Sums of squares for a spin-½ chain with XZ and YY terms

Each site n ∈ ℤ has a spin ½, with Pauli matrices Xₙ, Yₙ, Zₙ, and

H = Σₙ [−XₙZₙ₊₁ − 0.25 YₙYₙ₊₁].

Bound the ground-state energy per site, e, by writing H as a constant plus squares.

Bounds are rounded outwards (lower ones down, upper ones up), but values after ≈ are rounded to the nearest. Gaps come from the printed numbers, unless stated otherwise.

Term by term, e ≥ −1.25. Anticommuting terms do better, with a term shared among its translates where that helps: (−0.5X₁Z₂ − 0.5X₂Z₃)² = 0.5, which leaves −0.25Y₁Y₂, so e ≥ −√0.5 − 0.25 ≥ −0.958.

A square A†A has a nonnegative mean, and a Pauli string's lies in [−1, 1]. Write ≃ for equality once summed over translates.
A = 3X₂Z₃ − 2Y₂Y₃ − 2Z₁Z₃ has A†A = 17 − 12Z₁X₂ − 12Z₂X₃ ≃ 17 − 24Z₁X₂.
B = 10 − 7X₁Z₂ − 5X₂Z₃ − 3Y₂Y₃ has B†B = 183 − 140X₁Z₂ − 100X₂Z₃ − 60Y₂Y₃ + 30Z₂X₃ ≃ 183 − 240X₁Z₂ − 60Y₁Y₂ + 30Z₁X₂.
The summand of H is then ≃ (1/192) A†A + (1/240) B†B − 817/960, so e ≥ −817/960 ≈ −0.8510.

Matrix-product states of bond dimension χ give e ≤ −0.732 (χ = 2), −0.748 (χ = 4), −0.750 (χ = 8) and −0.751 (χ = 16 to 32). From its unrounded means, the best has ⟨A†A⟩ = 2.2 and ⟨B†B⟩ = 21.3. With their weights these contribute 0.011 + 0.089 = 0.100, which up to rounding is its excess over −817/960. The best product state found has −0.500, which puts the correlation energy at about 0.251. Gaps to −0.751 below are fractions of that.

A semidefinite program finds the best squares built from all strings, of limited length, in a window of sites, with leftover terms of H bounded by their size:

most factors | most sites spanned | window | strings | e ≥ | gap | time
1 | 1 | 4 | 13 | −1.25 | 199% | 0.01 s
1 | 1 | 12 | 37 | −1.25 | 199% | 0.02 s
2 | 2 | 4 | 40 | −0.844 | 37% | 0.01 s
2 | 2 | 10 | 112 | −0.790 | 16% | 0.05 s
2 | 3 | 6 | 100 | −0.796 | 18% | 0.04 s
3 | 3 | 4 | 112 | −0.844 | 37% | 0.03 s
3 | 3 | 6 | 208 | −0.790 | 16% | 0.1 s
2 | 3 | 10 | 184 | −0.782 | 12% | 0.2 s
3 | 3 | 8 | 304 | −0.773 | 8.8% | 0.7 s
3 | 3 | 12 | 496 | −0.764 | 5.2% | 5 s
3 | 4 | 6 | 397 | −0.790 | 16% | 0.5 s
4 | 4 | 6 | 640 | −0.790 | 16% | 2 s

So −0.764 ≤ e ≤ −0.751. The lower bound comes from the row (3, 3, 12), by a separate certificate that is not printed. The row (2, 3, 10) falls from −0.782 to −0.808 when the squares may not use Xₙ anywhere, −0.808 without Zₙ, −0.784 without Yₙ, −0.783 without XₙYₙ₊₁ and −0.783 without YₙZₙ₊₁. Dropping ZₙZₙ₊₁, XₙXₙ₊₁ or ZₙXₙ₊₁ alone widens its unrounded gap by under 2%. Other strings, which it uses no more than these, were not tested.

uncertified mean | best row's optimum | trial state
XₙZₙ₊₁ | 0.635 | 0.625
YₙYₙ₊₁ | 0.512 | 0.505
ZₙXₙ₊₁ | 0.616 | 0.618